Stark shift of dimethyl telluride at 10 kV/cm

Treat dimethyl telluride (SMILES C[Te]C) as a rigid rotor with principal axes a, b and c, ignoring nuclear spin. Its calculated dipole (B3LYP/def2-SVPD) is 1.22 D along the b axis. With no angular momentum about the field, a state is a function of the field's direction n = (x, y, z) in the frame (a, b, c). In GHz, with its rounded rotational constants, a coupling of 0.5034 per D·kV/cm and L = −i n×∇ on the unit sphere,

H = 8.14 L_x² + 5.79 L_y² + 3.54 L_z² − 6.14y.

Bound its lowest eigenvalue E, and how well 10 kV/cm orients the dipole. All claims are about this model, not about experiment.

Bounds, including derived ones and any figure marked "at least", are rounded outwards (lower ones down, upper ones up). Gaps and percentages come from the printed bounds.

The field term alone gives E ≥ −6.14. To use the kinetic energy, take Barta's bound E ≥ min Hψ/ψ with ψ = exp(k·n). The linear part of this local energy is (11.68k_y − 6.14)y, when k_x = k_z = 0, and the rest is −8.14(n×k)_x² − 5.79(n×k)_y² − 3.54(n×k)_z². Cancelling the linear part, with k ≈ (0, 0.526, 0), proves E ≥ −2.25. The better choice k = (0, 0.4, 0) has

Hψ/ψ ≈ −1.468y − 0.5664x² − 1.3024z².

Add 1.303(x² + y² + z² − 1), which is zero, and complete the squares:

0.7366x² + 1.303(y − 0.5633)² + 0.0006z² − 1.7165.

Done in exact fractions, this gives E ≥ −1.717.

From above, k = (0, 0.5, 0) has |⟨n⟩| = coth 2|k| − 1/(2|k|) = 0.3130353, with |k| = 0.5000000, and energy (0.3130353/0.5000000)(5.84·0.5² − 6.14·0.5). Hence E ≤ −1.0079.

For a convergent ladder, keep the spherical harmonics up to J, and within the rest replace the field term by its minimum, −6.14. That lowers H and leaves only shell J + 1 coupled; higher shells lie above 3.54(J + 2)(J + 3) − 6.14. At J = 0 the coupled levels solve E = −6.14²/[3(5.540 − E)], the rest of shell 1 lies at 3.190 and 7.790, and the bound is the least of all these.

J | lower | Ritz (upper) | gap/|E| | time
0 | −1.8 | 0 | 178% | 4 ms
1 | −1.019 | −0.991 | 2.8% | 4 ms
2 | −1.01354 | −1.01341 | 0.013% | 4 ms
3 | −1.0135212 | −1.0135209 | 3.0×10⁻⁵% | 5 ms
4 | −1.0135212 | −1.0135211 | 9.9×10⁻⁶% | 6 ms

So the exponentials miss E by 69% from below and 0.55% from above, and the ladder passes them at J = 1 and J = 2. Second-order perturbation theory, −(6.14²/11.68)/3 = −1.0759, is too low by at least 0.062. Harmonic libration about the field, with quanta 6.593 and 9.998, gives half their sum less 6.14, or 2.156, too high by at least 3.1.

E is concave in the field, and its slope against the relative field is −6.14⟨cos⟩, for the angle between dipole and field. At 9.9 and 10.1 kV/cm it is at least −0.99443 and −1.03278, against at most −1.01352 midway. So (−0.99443 + 1.01352)/0.01 ≤ 6.14⟨cos⟩ ≤ (−1.01352 + 1.03278)/0.01, and for dimethyl telluride ⟨cos⟩ lies in [0.3109, 0.3137]. The next eigenvalue of this H, 9.33 above E without a field, lies in [8.932526, 8.932527] by the last row's matrices, which is 9.94604 to 9.94605 above it.

Gaps and ratios use the printed bounds unless stated. Intermediate decimals and uncertified values are each rounded from full precision. The comparisons with E use the table's best bounds, which are tighter than the worked exponentials'.